Raising a lower bound with dressed operators: 9 electrons in 8 orbitals of HC≡C···F···CH₂OH with F 2.53 Å from C2 and 1.43 Å from C5

The reacting complex HC≡C···F···CH₂OH, with F 2.53 Å from C2 and 1.43 Å from C5, in a straight line. Bond lengths in Å: C2–C3 1.19. We keep 9 electrons in 8 localized ROHF/6-31G orbitals of the doublet, and freeze the other 30. Filled in the mean field: 1 = σ(F–C5), 2 = p(F), 3 = π(C2–C3), 4 = π′(C2–C3). Half filled: 5 = sp(C2). Empty: 6 = π*(C2–C3), 7 = π*′(C2–C3), 8 = σ*(F–C5).

Let a_p and b_p remove an up and a down electron from orbital p, and E_pq = a_p†a_q + b_p†b_q. Then H = Σ h_pq E_pq + ½ Σ (pq|rs) (E_pq E_rs − δ_qr E_ps) is defined by these rounded integrals, with h_pq = h_qp and (pq|rs) = (qp|rs) = (rs|pq). Any others are set to zero. That can drop small repulsion integrals, apart from their mean field, which we add to h. With that and the rounding, this H is only a model of the active space. Energies are in millihartree.
h11 = −4094, h22 = −3828, h33 = −2783, h44 = −2783, h55 = −3110, h66 = −2498, h77 = −2498, h88 = −2554, h12 = −5, h15 = 2, h18 = −624, h23 = 4, h24 = −3, h26 = −27, h27 = 19, h28 = 21, h36 = −233, h47 = −232, h58 = −58
(11|11) = 860, (11|22) = 725, (11|33) = 149, (11|44) = 149, (11|55) = 212, (11|66) = 155, (11|77) = 155, (11|88) = 667, (22|22) = 885, (22|33) = 167, (22|44) = 167, (22|55) = 243, (22|66) = 174, (22|77) = 174, (22|88) = 546, (33|33) = 479, (33|44) = 440, (33|55) = 423, (33|66) = 486, (33|77) = 450, (33|88) = 136, (44|44) = 479, (44|55) = 423, (44|66) = 450, (44|77) = 486, (44|88) = 136, (55|55) = 669, (55|66) = 463, (55|77) = 463, (55|88) = 187, (66|66) = 516, (66|77) = 476, (66|88) = 140, (77|77) = 516, (77|88) = 140, (88|88) = 630
(12|12) = 60, (15|15) = 3, (18|18) = 179, (28|28) = 22, (34|34) = 20, (35|35) = 28, (36|36) = 141, (37|37) = 14, (45|45) = 28, (46|46) = 14, (47|47) = 141, (56|56) = 47, (57|57) = 48, (58|58) = 3, (67|67) = 20
(11|15) = 31, (11|18) = 144, (11|26) = 8, (11|27) = −6, (11|28) = −6, (11|36) = 27, (11|47) = 27, (11|58) = −7, (22|15) = 20, (22|18) = 204, (22|26) = 10, (22|27) = −7, (22|28) = −9, (22|36) = 33, (22|47) = 33, (22|58) = 3, (33|15) = −12, (33|18) = 17, (33|58) = 17, (44|15) = −12, (44|18) = 17, (44|58) = 17, (55|15) = −24, (55|18) = 32, (55|36) = 128, (55|47) = 128, (55|58) = 28, (66|15) = −14, (66|18) = 18, (66|36) = 5, (66|47) = 4, (66|58) = 19, (77|15) = −14, (77|18) = 18, (77|36) = 4, (77|47) = 5, (77|58) = 19, (88|15) = 26, (88|18) = 18, (88|26) = 6, (88|27) = −4, (88|28) = −3, (88|36) = 23, (88|47) = 23, (88|58) = −14
(12|28) = 29, (15|36) = −5, (15|47) = −5, (18|26) = 3, (18|28) = −4, (18|36) = 6, (18|47) = 6, (18|58) = 12, (34|67) = 18, (35|56) = 31, (36|47) = 113, (36|58) = 7, (37|46) = 14, (45|57) = 31, (47|58) = 7, (56|68) = 3, (57|78) = 3

E₀ is the lowest energy of this finite-basis H for 9 electrons with total spin 1/2. ⟨H⟩ is linear in the moments γ_pq = ⟨E_pq⟩ and Γ(pq|rs) = ⟨E_pq E_rs⟩ − δ_qr γ_ps, the spin-free one- and two-electron reduced density matrices (RDMs). As H is real, we can take the state to be real, with γ_pq = γ_qp and Γ(pq|rs) = Γ(rs|pq) = Γ(qp|sr). Minimizing ⟨H⟩ over all values of the moments that meet a chosen set of necessary conditions is a semidefinite program, and gives a lower bound (the variational 2-RDM method, or bootstrap).

Our operators are the excitations E_pq, the triplet excitations M_pq = √6 b_p†a_q, the singlet pairs S_pq = b_q a_p + b_p a_q, the triplet pairs T_pq = √6 a_q a_p, the hole pairs S† and T†, and c_p = √2 a_p and c†. The square roots only clear fractions. Averaging a state over all directions of its spin leaves γ and Γ unchanged, so we always do so, for trial states too. Then γ and Γ determine the averages of our operators' products. Normal ordering gives
⟨S_pq†S_rs⟩ = Γ(pr|qs) + Γ(ps|qr)
⟨T_pq†T_rs⟩ = Γ(pr|qs) − Γ(ps|qr)
For holes, add 2δ_pq w_rs + 2δ_rs w_pq − δ_ps w_rq − δ_rq w_ps to each Γ(pq|rs), where w = δ − γ.

The N-representability conditions that we impose are:
- Sum rules, two for the number of electrons and one for the total spin: Σ γ_pp = 9, Σ_r Γ(pq|rr) = 8γ_pq and Σ Γ(pq|qp) = −24.
- Box bounds: 0 ≤ γ_pp ≤ 2, 0 ≤ Γ(pp|qq) ≤ 4, and any other γ is within ±1 and Γ within ±2.
- ⟨A†A⟩ ≥ 0 for each single operator A above.
- The square O†O has ⟨O†O⟩ ≥ 0 for every real combination O of the operators in a chosen basis, so that their moment matrix ⟨A†B⟩ is positive semidefinite. It has a block for each type of operator, and the constant 1 counts as type E. Complete blocks give the P (S, T), Q (S†, T†) and G (E, M) conditions.

This H is small enough to diagonalize, so we do that first. To make a trial state, we take the main kets of the exact lowest state, and optimize and round their amplitudes. This trial state, which we don't normalize, gives an upper bound. In its kets, pq creates the singlet pair a_p†b_q† + a_q†b_p†, pp creates a_p†b_p†, and a lone p creates a_p†.
ψ = 100|11 22 33 44 5⟩ − 15|11 22 33 77 5⟩ − 15|11 22 44 66 5⟩ + 10|11 22 33 57 4⟩ − 10|11 22 35 44 6⟩ − 9|22 33 44 88 5⟩ + 5|11 22 33 47 5⟩ − 5|11 22 36 44 5⟩ − 5|11 22 36 47 5⟩ + 4|11 22 34 67 5⟩ + 4|11 22 66 77 5⟩ − |11 22 56 77 3⟩ − |11 22 57 66 4⟩ + |22 33 77 88 5⟩ + |22 35 44 88 6⟩ + |22 36 47 88 5⟩ + |22 44 66 88 5⟩
Its energy is U ≈ −17909.320, and its correlation energy, counted from its first ket, is 97. The orbitals hold 1.98, 2.00, 1.92, 1.92, 1.00, 0.08, 0.08 and 0.02 electrons. By the gap we mean U minus the lower bound, and by a gain or loss a rise or fall of the lower bound. We also solve with complete blocks beforehand, and use that bound and E₀ to judge our progress and decide when to stop.

We start with these operators in the basis:
Complete blocks: E, M
The bound is then −17943.6.

The solver's cost grows with the size of the moment matrix, so here we add dressed operators: fixed combinations of up to 5 terms, each of which takes only one row. To find candidates, we take the matrix that each block would have if it were complete, as 1 − θ times its value at the minimizer plus θ times its value in ψ. We search it for small submatrices with a negative eigenvalue, and round the lowest eigenvectors of the most promising. There are three ways to use each: imposing only its own square, adding it to the basis as one operator, so that it can mix with the others in its block, and adding each of its terms separately. Each way includes the one before. At each step we try each candidate as one operator, and keep the one that gains most. Afterwards we compare the three ways for the winner and a random sample of the others. Choices are made before rounding, and ties or very near ties are broken arbitrarily. Gains, losses and computed bounds follow from the rounded gaps, so a very small gain or loss shows as zero. Moments, matrix entries, weights and other diagnostics are each rounded from unrounded values, so they can disagree in the last digits, or show as zero when small. Numbers are computed in floating point unless they are called proved. Proved bounds are rounded outwards, and the windows between them come from the printed numbers, as do percentages. By the minimizer we mean the optimal moments, taken near their analytic centre if they aren't unique.

The dual solution is a certificate: it writes ⟨H⟩ as the bound plus nonnegative terms, such as weighted squares. A term's slack is its value in ψ, so the slacks add up to the gap and show where the bound, or ψ, falls short. In a tight certificate, an operator's square can therefore have a large weight only if the operator nearly annihilates ψ. A certificate's split into squares isn't unique, so squares that we quote in different places can come from different splits. If a square averages to −v at the minimizer, forcing it up to zero should raise the bound by about kv²/2, where k is its stiffness. A new operator often gains more than that, since it allows other squares too. One extra solve gives the stiffness of every square: 1/k = gᵀ(∇²Φ)⁻¹g, where g is the gradient of that average with respect to the independent moments, and Φ = −μ Σ log det is the interior-point solver's barrier, summed over the blocks and scalar inequalities, at the central path's point with μ = gap/200.

Step 1. The gap is 34.3. We try 15 candidates, and show 6.
Terms with most slack, taking at most one from each block: the square of E36 + E47 − 0.58 E33 + 4.2 + … with weight 146 has 4.5; the square of M57 + 0.45 M45 − 0.28 M75 − 0.22 M14 + … with weight 10 has 3.3.
The off-diagonal moments that lower the minimizer's energy most, relative to ψ, are Γ(18|22) = −0.04 (0.00 in ψ; coefficient 408 in ⟨H⟩, counting every term with this moment), Γ(47|55) = −0.07 (0.00 in ψ; coefficient 256 in ⟨H⟩) and Γ(36|55) = −0.06 (0.00 in ψ; coefficient 256 in ⟨H⟩).
The minimizer has Γ(34|67) = −0.04 (0.00 in ψ; coefficient 36 in ⟨H⟩) and Γ(47|74) = 0.026 (0.000 in ψ; coefficient 141 in ⟨H⟩). For A = T36, B = T47 and C = T58,
⟨A†A⟩ = Γ(33|66) − Γ(36|63) = 0
⟨A†B⟩ = Γ(34|67) − Γ(37|64) = −0.022, ⟨B†B⟩ = Γ(44|77) − Γ(47|74) = 0
⟨A†C⟩ = Γ(35|68) − Γ(38|65) = 0.016, ⟨B†C⟩ = Γ(45|78) − Γ(48|75) = 0.014, ⟨C†C⟩ = Γ(55|88) − Γ(58|85) = 0.01
So O = A + B − 0.7C has ⟨O†O⟩ = −0.081, against 0.084 in ψ.
θ | O | ⟨O†O⟩ | in ψ | k | kv²/2 | gain from its square | as one operator | as separate terms
0 | S55 + 0.9 S66 + 0.9 S77 + 0.3 S33 + 0.3 S44 | −2.2 | 0.20 | 5.6 | 14 | 10.6 | 10.6 | 12.2
0.7 | S55 + S66 + S77 + 0.2 S33 + 0.2 S44 | −2.2 | 0.02 | 6.4 | 15 | 10.9 | 10.9 | 12.2
0 | S55 + S77 + 0.8 S66 + 0.4 S44 | −1.7 | 0.29 | 6.1 | 8.8 | 7.0 | 7.0 | 8.4
0 | S55† + 0.7 S33† + 0.7 S44† + 0.3 S66† + 0.3 S77† | −2.1 | 0.28 | 3.5 | 7.7 | 5.7 | 5.7 | 9.7
0 | T36 + T47 − 0.7 T58 | −0.081 | 0.084 | 30 | 0.1 | 0.1 | 0.1 | 0.3
0 | T15† − 0.8 T18† | −0.0039 | 0.024 | 350 | <0.1 | 0.0 | 0.0 | 0.0
We keep S55 + S66 + S77 + 0.2 S33 + 0.2 S44. To see why S77 and S44 go together, note that S77|11 22 33 77 5⟩ = S44|11 22 33 44 5⟩. These kets have amplitudes −15 and 100 in ψ, so they cancel in S77 + 0.15 S44. Its square averages to 0.0015 in ψ, against 0.088 for S77 alone.

Step 2. The gap is 23.44. We try 14 candidates, and show 5.
Terms with most slack: the square of E36 + 0.99 E47 − 0.58 E33 + 3.67 + … with weight 154 has 3.4; the square of M36 + 0.96 M47 + 0.86 M77 + 0.85 M66 + … with weight 14 has 2.5; the square of T36 with weight 33 has 1.2.
Off the diagonal, the energy is lowered most by Γ(18|22) = −0.04 (0.00 in ψ; coefficient 408 in ⟨H⟩), Γ(36|47) = −0.32 (−0.27 in ψ; coefficient 226 in ⟨H⟩) and Γ(47|55) = −0.05 (0.00 in ψ; coefficient 256 in ⟨H⟩).
The minimizer has γ55 = 1.15 (1.00 in ψ), Γ(45|45) = −0.11 (0.00 in ψ; coefficient 28 in ⟨H⟩), Γ(35|35) = −0.10 (0.00 in ψ; coefficient 28 in ⟨H⟩), γ33 = 1.83, γ44 = 1.84, Γ(33|33) = 1.69, Γ(34|34) = −0.03, Γ(44|44) = 1.69 and Γ(55|55) = 0.30. For O = S55† + 0.8 S44† + 0.7 S33†,
⟨O†O⟩ = [4 − 4γ55 + 2Γ(55|55)] + 0.64[4 − 4γ44 + 2Γ(44|44)] + 0.49[4 − 4γ33 + 2Γ(33|33)] + 3.2Γ(45|45) + 2.8Γ(35|35) + 2.24Γ(34|34) = 0.00 + 0.01 + 0.03 − 0.35 − 0.28 − 0.07 = −0.66, against 0.10 in ψ.
θ | O | ⟨O†O⟩ | in ψ | k | kv²/2 | gain from its square | as one operator | as separate terms
0.7 | S88 + 0.8 S77 + 0.5 S55 + 0.1 S11 + 0.1 S44 | −0.27 | 0.004 | 6.2 | 0.23 | 0.04 | 0.05 | 1.26
0.7 | S77 + 0.8 S88 + 0.5 S55 + 0.2 S44 | −0.24 | 0.031 | 5.9 | 0.17 | 0.02 | 0.07 | 1.17
0.7 | S44† + 0.9 S55† + 0.2 S77† | −0.50 | 0.010 | 2.6 | 0.33 | 0.28 | 0.28 | 0.45
0 | S44† + S55† + 0.9 S33† + 0.2 S66† + 0.2 S77† | −1.3 | 0.03 | 1.4 | 1.2 | 1.03 | 1.03 | 1.69
0 | S55† + 0.8 S44† + 0.7 S33† | −0.66 | 0.10 | 2.2 | 0.48 | 0.40 | 0.40 | 0.44
We keep S44† + S55† + 0.9 S33† + 0.2 S66† + 0.2 S77†. Note that S44†|11 22 33 77 5⟩ = S77†|11 22 33 44 5⟩. These kets have amplitudes −15 and 100 in ψ, so they cancel in S44† + 0.15 S77†. Its square averages to 0.0015 in ψ, against 0.088 for S44† alone.

Step 3. The gap is 22.41. We try 12 candidates, and show 5.
Slack in each block or other part of the certificate, leaving out any that rounds to zero: single operators 2.4, E 13.6, M 6.3, S 0.1.
The minimizer has Γ(34|67) = −0.043 (0.00 in ψ; coefficient 36 in ⟨H⟩), Γ(33|66) = 0.016, Γ(36|63) = 0.016, Γ(37|64) = −0.005, Γ(44|77) = 0.017 and Γ(47|74) = 0.017. For O = T36 + T47,
⟨O†O⟩ = [Γ(33|66) − Γ(36|63)] + [Γ(44|77) − Γ(47|74)] + 2[Γ(34|67) − Γ(37|64)] = 0.000 + 0.000 − 0.076 = −0.076, against 0.072 in ψ.
θ | O | ⟨O†O⟩ | in ψ | k | kv²/2 | gain from its square | as one operator | as separate terms
0 | S88 + 0.7 S77 + 0.5 S55 + 0.1 S11 + 0.1 S44 | −0.26 | 0.002 | 7.1 | 0.24 | 0.04 | 0.04 | 1.22
0.7 | S55† + 0.7 S11† | −0.20 | 0.016 | 12 | 0.24 | 0.16 | 0.17 | 0.41
0 | T36 + T47 | −0.076 | 0.072 | 240 | 0.69 | 1.00 | 1.00 | 1.00
0 | T34† + 0.06 T67† | −0.018 | 0.010 | 150 | 0.02 | 0.03 | 0.03 | 0.03
0.7 | T24† + 0.9 T23† − 0.9 T34† − 0.05 T67† | −0.019 | 0.0076 | 23 | <0.01 | 0.01 | 0.01 | 0.03
We keep T36 + T47. Since T47 takes an electron from the nearly empty π*′(C2–C3), it nearly annihilates ψ, and its square averages to only 0.036 there.

Step 4. The gap is 21.41. We try 14 candidates, and show 6.
The minimizer has Γ(33|44) = 3.37 (3.71 in ψ) and Γ(34|43) = −1.62 (−1.83 in ψ; coefficient 20 in ⟨H⟩). For A = T34† and B = T67†,
⟨A†A⟩ = 6 − 3γ33 − 3γ44 + Γ(33|44) − Γ(34|43) = 0.013
⟨A†B⟩ = Γ(36|47) − Γ(37|46) = −0.37, ⟨B†B⟩ = 6 − 3γ66 − 3γ77 + Γ(66|77) − Γ(67|76) = 5.54
So O = A + 0.07B has ⟨O†O⟩ = −0.012, against 0.011 in ψ.
θ | O | ⟨O†O⟩ | in ψ | k | kv²/2 | gain from its square | as one operator | as separate terms
0 | S55† − 0.9 S15† | −0.13 | 0.006 | 48 | 0.41 | 0.44 | 0.72 | 1.05
0 | S11† + S55† + 0.1 S88† | −0.34 | 0.002 | 6.0 | 0.35 | 0.21 | 0.24 | 1.00
0 | S55† + 0.6 S11† − 0.5 S33† − 0.5 S44† | −0.39 | 0.055 | 6.9 | 0.52 | 0.35 | 0.36 | 1.20
0 | T34† + 0.07 T67† | −0.012 | 0.011 | 140 | 0.01 | 0.01 | 0.01 | 0.01
0.7 | T18† − 0.6 T25† − 0.04 T15† − 0.01 T36† | −0.00049 | 0.000042 | 840 | <0.01 | 0.00 | 0.00 | 0.03
0.7 | T25† − 0.4 T28† | −0.00022 | 0 | 1000 | <0.01 | 0.00 | 0.00 | 0.00
We keep S55† − 0.9 S15†. Since S15† puts an electron into the nearly full σ(F–C5), it nearly annihilates ψ, and its square averages to only 0.0080 there.

Step 5. The gap is 20.69. We try 12 candidates, and show 5.
The minimizer has γ55 = 1.13 (1.00 in ψ) and Γ(35|53) = −1.07 (−0.95 in ψ; coefficient 28 in ⟨H⟩). For A = S35† and B = S56†,
⟨A†A⟩ = 2 − γ33 − γ55 + Γ(33|55) + Γ(35|53) = 0.034
⟨A†B⟩ = −γ36 + Γ(35|56) + Γ(36|55) = −0.25, ⟨B†B⟩ = 2 − γ55 − γ66 + Γ(55|66) + Γ(56|65) = 0.83
So O = A + 0.3B has ⟨O†O⟩ = −0.041, against 0.043 in ψ.
θ | O | ⟨O†O⟩ | in ψ | k | kv²/2 | gain from its square | as one operator | as separate terms
0 | S88 + 0.3 S55 + 0.1 S11 | −0.063 | 0.0016 | 38 | 0.08 | 0.09 | 0.09 | 1.12
0 | S55† + 0.9 S11† | −0.37 | 0.026 | 6.9 | 0.47 | 0.29 | 0.32 | 0.61
0 | S11† + S55† + 0.1 S88† | −0.47 | 0.002 | 5.6 | 0.62 | 0.35 | 0.36 | 0.79
0.7 | S55† + 0.8 S11† | −0.33 | 0.021 | 8.7 | 0.47 | 0.29 | 0.32 | 0.61
0 | S35† + 0.3 S56† | −0.041 | 0.043 | 160 | 0.13 | 0.15 | 0.15 | 0.15
We keep S11† + S55† + 0.1 S88†. Note that S11†|22 33 44 88 5⟩ = S88†|11 22 33 44 5⟩. These kets have amplitudes −9 and 100 in ψ, so they cancel in S11† + 0.09 S88†. Its square averages to 0.0011 in ψ, against 0.032 for S11† alone.

Step 6. The gap is 20.33. We try 15 candidates, and show 6.
The minimizer has Γ(58|58) = −0.101 (0.00 in ψ; coefficient 3 in ⟨H⟩), Γ(57|57) = −0.079 (0.00 in ψ; coefficient 48 in ⟨H⟩), Γ(44|44) = 1.74, Γ(45|45) = 0.04, Γ(47|47) = −0.31, Γ(48|48) = −0.02, Γ(55|55) = 0.25, Γ(77|77) = 0.07, Γ(78|78) = −0.014 and Γ(88|88) = 0.019. For O = S88 + 0.8 S77 + 0.5 S55 + 0.1 S44,
⟨O†O⟩ = 2Γ(88|88) + 1.28Γ(77|77) + 0.5Γ(55|55) + 0.02Γ(44|44) + 3.2Γ(78|78) + 2Γ(58|58) + 0.4Γ(48|48) + 1.6Γ(57|57) + 0.32Γ(47|47) + 0.2Γ(45|45) = 0.287 (diagonal) − 0.472 (cross terms) = −0.185, against 0.035 in ψ.
θ | O | ⟨O†O⟩ | in ψ | k | kv²/2 | gain from its square | as one operator | as separate terms
0 | S88 + 0.8 S77 + 0.5 S55 + 0.1 S44 | −0.19 | 0.035 | 6.4 | 0.12 | 0.02 | 0.04 | 0.99
0 | S35† + 0.3 S56† | −0.043 | 0.043 | 160 | 0.15 | 0.14 | 0.14 | 0.14
0 | S44† + 0.9 S33† − 0.8 S55† + 0.2 S66† + 0.2 S77† | −0.20 | 0.027 | 12 | 0.24 | 0.27 | 0.32 | 0.63
0 | T34† + 0.07 T67† | −0.018 | 0.011 | 150 | 0.02 | 0.02 | 0.02 | 0.02
0.7 | T25† + 0.8 T12† − 0.2 T28† | −0.0055 | 0 | 240 | <0.01 | 0.01 | 0.01 | 0.02
0.7 | T25† + 0.8 T12† | −0.0051 | 0 | 230 | <0.01 | 0.01 | 0.01 | 0.01
We keep S44† + 0.9 S33† − 0.8 S55† + 0.2 S66† + 0.2 S77†. Note that S33†|11 22 44 66 5⟩ = S66†|11 22 33 44 5⟩. These kets have amplitudes −15 and 100 in ψ, so they cancel in S33† + 0.15 S66†. Its square averages to 0.0015 in ψ, against 0.088 for S33† alone.

Step 7. The gap is 20.01. We try 12 candidates, and show 5.
The minimizer has Γ(34|76) = −0.122 (−0.08 in ψ; coefficient 36 in ⟨H⟩), Γ(36|74) = 0.106 (0.076 in ψ; coefficient 226 in ⟨H⟩), Γ(33|77) = 0.135, Γ(37|73) = −0.073, Γ(44|66) = 0.136 and Γ(46|64) = −0.073. For O = T37 + T46,
⟨O†O⟩ = [Γ(33|77) − Γ(37|73)] + [Γ(44|66) − Γ(46|64)] + 2[Γ(34|76) − Γ(36|74)] = 0.208 + 0.209 − 0.456 = −0.039, against 0.094 in ψ.
θ | O | ⟨O†O⟩ | in ψ | k | kv²/2 | gain from its square | as one operator | as separate terms
0 | S88 + 0.8 S77 + 0.5 S55 + 0.1 S11 + 0.1 S44 | −0.23 | 0.004 | 6.3 | 0.17 | 0.01 | 0.03 | 1.26
0.7 | S88 + 0.4 S55 + 0.2 S77 + 0.1 S11 | −0.10 | 0.005 | 19 | 0.10 | 0.04 | 0.04 | 1.24
0 | S45† + 0.3 S57† | −0.044 | 0.044 | 180 | 0.17 | 0.17 | 0.17 | 0.17
0 | S22† + 0.9 S11† + 0.1 S88† | −0.036 | 0.0026 | 470 | 0.30 | 0.52 | 0.56 | 0.66
0 | T37 + T46 | −0.039 | 0.094 | 93 | 0.07 | 0.10 | 0.10 | 0.10
We keep S22† + 0.9 S11† + 0.1 S88†.

Step 8. The gap is 19.45. We try 13 candidates, and show 5.
The minimizer has γ55 = 1.12 (1.00 in ψ) and Γ(45|54) = −1.07 (−0.95 in ψ; coefficient 28 in ⟨H⟩). For A = S45† and B = S57†,
⟨A†A⟩ = 2 − γ44 − γ55 + Γ(44|55) + Γ(45|54) = 0.030
⟨A†B⟩ = −γ47 + Γ(45|57) + Γ(47|55) = −0.25, ⟨B†B⟩ = 2 − γ55 − γ77 + Γ(55|77) + Γ(57|75) = 0.84
So O = A + 0.3B has ⟨O†O⟩ = −0.044, against 0.044 in ψ.
θ | O | ⟨O†O⟩ | in ψ | k | kv²/2 | gain from its square | as one operator | as separate terms
0 | S88 + 0.3 S55 + 0.1 S11 | −0.055 | 0.0016 | 36 | 0.05 | 0.04 | 0.04 | 1.18
0 | S88 + 0.8 S66 + 0.5 S55 + 0.2 S33 | −0.15 | 0.056 | 5.0 | 0.06 | 0.00 | 0.01 | 1.13
0 | S45† + 0.3 S57† | −0.044 | 0.044 | 180 | 0.17 | 0.17 | 0.17 | 0.17
0 | T34† + 0.07 T67† | −0.024 | 0.011 | 190 | 0.05 | 0.06 | 0.06 | 0.06
0.7 | T34† − 0.5 T24† − 0.3 T23† + 0.06 T67† + 0.03 T46† | −0.027 | 0.010 | 91 | 0.03 | 0.05 | 0.05 | 0.07
We keep S45† + 0.3 S57†. Note that S45†|11 22 33 57 4⟩ = −S57†|11 22 33 44 5⟩ and S45†|11 22 33 47 5⟩ = −S57†|11 22 33 44 5⟩. In ψ, |11 22 33 57 4⟩, |11 22 33 47 5⟩ and |11 22 33 44 5⟩ have amplitudes 10, 5 and 100, so they cancel in S45† + 0.15 S57†. Its square averages to 0.027 in ψ, against 0.053 for S45† alone.

Step 9. The gap is 19.28. We try 15 candidates, and show 5.
The minimizer has Γ(35|56) = −0.242 (−0.16 in ψ; coefficient 62 in ⟨H⟩), Γ(55|66) = 0.057 (0.080 in ψ), Γ(36|55) = −0.031 (−0.002 in ψ; coefficient 256 in ⟨H⟩), Γ(33|55) = 2.05, Γ(35|53) = −1.06 and Γ(56|65) = −0.009. For O = S56 + 0.3 S35,
⟨O†O⟩ = [Γ(55|66) + Γ(56|65)] + 0.09[Γ(33|55) + Γ(35|53)] + 0.6[Γ(35|56) + Γ(36|55)] = 0.048 + 0.089 − 0.164 = −0.027, against 0.042 in ψ.
θ | O | ⟨O†O⟩ | in ψ | k | kv²/2 | gain from its square | as one operator | as separate terms
0 | S88 + 0.8 S77 + 0.5 S55 + 0.1 S11 + 0.1 S44 | −0.19 | 0.004 | 6.4 | 0.12 | 0.03 | 0.03 | 1.12
0 | S56 + 0.3 S35 | −0.027 | 0.042 | 510 | 0.19 | 0.23 | 0.23 | 0.25
0.7 | S55† − 0.5 S33† + 0.5 S44† + 0.1 S77† − 0.07 S66† | −0.046 | 0.0031 | 3.9 | <0.01 | 0.00 | 0.02 | 0.28
0.7 | S55† − 0.6 S33† − 0.1 S66† | −0.029 | 0.0008 | 10 | <0.01 | 0.00 | 0.01 | 0.08
0.7 | T34† + 0.06 T67† | −0.025 | 0.010 | 190 | 0.06 | 0.10 | 0.10 | 0.11
We keep S56 + 0.3 S35.

Step 10. The gap is 19.05. We try 15 candidates, and show 6.
The minimizer has Γ(58|58) = −0.075 (0.00 in ψ; coefficient 3 in ⟨H⟩), Γ(57|57) = −0.066 (0.00 in ψ; coefficient 48 in ⟨H⟩), Γ(78|78) = −0.014 (0.000 in ψ; coefficient 0 in ⟨H⟩), Γ(44|44) = 1.75, Γ(45|45) = 0.01, Γ(47|47) = −0.31, Γ(48|48) = −0.03, Γ(55|55) = 0.24, Γ(77|77) = 0.068 and Γ(88|88) = 0.017. For O = S88 + 0.9 S77 + 0.5 S55 + 0.2 S44,
⟨O†O⟩ = 2Γ(88|88) + 1.62Γ(77|77) + 0.5Γ(55|55) + 0.08Γ(44|44) + 3.6Γ(78|78) + 2Γ(58|58) + 0.8Γ(48|48) + 1.8Γ(57|57) + 0.72Γ(47|47) + 0.4Γ(45|45) = 0.404 (diagonal) − 0.562 (cross terms) = −0.158, against 0.049 in ψ.
θ | O | ⟨O†O⟩ | in ψ | k | kv²/2 | gain from its square | as one operator | as separate terms
0 | S88 + 0.9 S77 + 0.5 S55 + 0.2 S44 | −0.16 | 0.049 | 4.5 | 0.06 | 0.01 | 0.02 | 1.05
0 | S35† + 0.3 S56† | −0.059 | 0.043 | 190 | 0.33 | 0.18 | 0.18 | 0.19
0.7 | S44† − 0.2 S11† + 0.16 S77† | −0.021 | 0.0030 | 69 | 0.02 | 0.01 | 0.03 | 0.23
0 | T37 + T46 | −0.048 | 0.094 | 96 | 0.11 | 0.13 | 0.13 | 0.13
0 | T34† − 0.3 T24† + 0.07 T67† | −0.010 | 0.011 | 150 | 0.01 | 0.01 | 0.01 | 0.01
0.7 | T25† + 0.8 T12† − 0.4 T28† | −0.00081 | 0 | 230 | <0.01 | 0.01 | 0.01 | 0.01
We keep S35† + 0.3 S56†.

With 10 dressed operators, the bound is −17928.19 and the gap is 18.87. We stop here to keep the program small. The operators' squares alone would leave a gap of 18.94, and their separate terms (22 operators) would leave 17.50.
For comparison, a greedy search with up to 10 plain operators, which also adds many operators at once and prunes them, picks these, with the gap after each: S44, S55, S66 and S77 → 25.85; S33 → 22.11; T36 and T47 → 21.49; S15† and S55† → 21.12; S11† → 20.83.

Completing every block, which gives all of P, Q and G, would leave a gap of 16.31. Adding the T1 and T2 conditions as well, ⟨O†O + OO†⟩ ≥ 0 for every cubic O, would leave 4.31.

The sum-of-squares certificate for the conditions that we chose, rounded to rational numbers and verified in exact arithmetic, proves E₀ ≥ −17928.19. These are some of its main squares:
weight | operator | slack
534 | E18 + 0.14 E22 + 0.1 E11 − 0.37 + … | 0.7
467 | E11 + E88 + 0.81 E22 − 3.6 + … | 0.5
196 | E36 + 0.52 E47 − 0.45 E44 + 1.8 + … | 2.4
142 | E47 − 0.35 E66 − 0.33 E33 + 1.24 + … | 1.0
126 | M18 + 0.17 M88 − 0.15 M11 − 0.09 M22 + … | 0.3
26 | M47 + 0.57 M36 + 0.3 M77 − 0.22 M55 + … | 1.3

With the trial state, we have proved −17928.19 ≤ E₀ ≤ −17909.31, a window of 18.88, or 19% of ψ's correlation energy. Our earlier diagonalization gave E₀ ≈ −17911.78, so the lower bound is off by 16.41 and the upper by 2.47.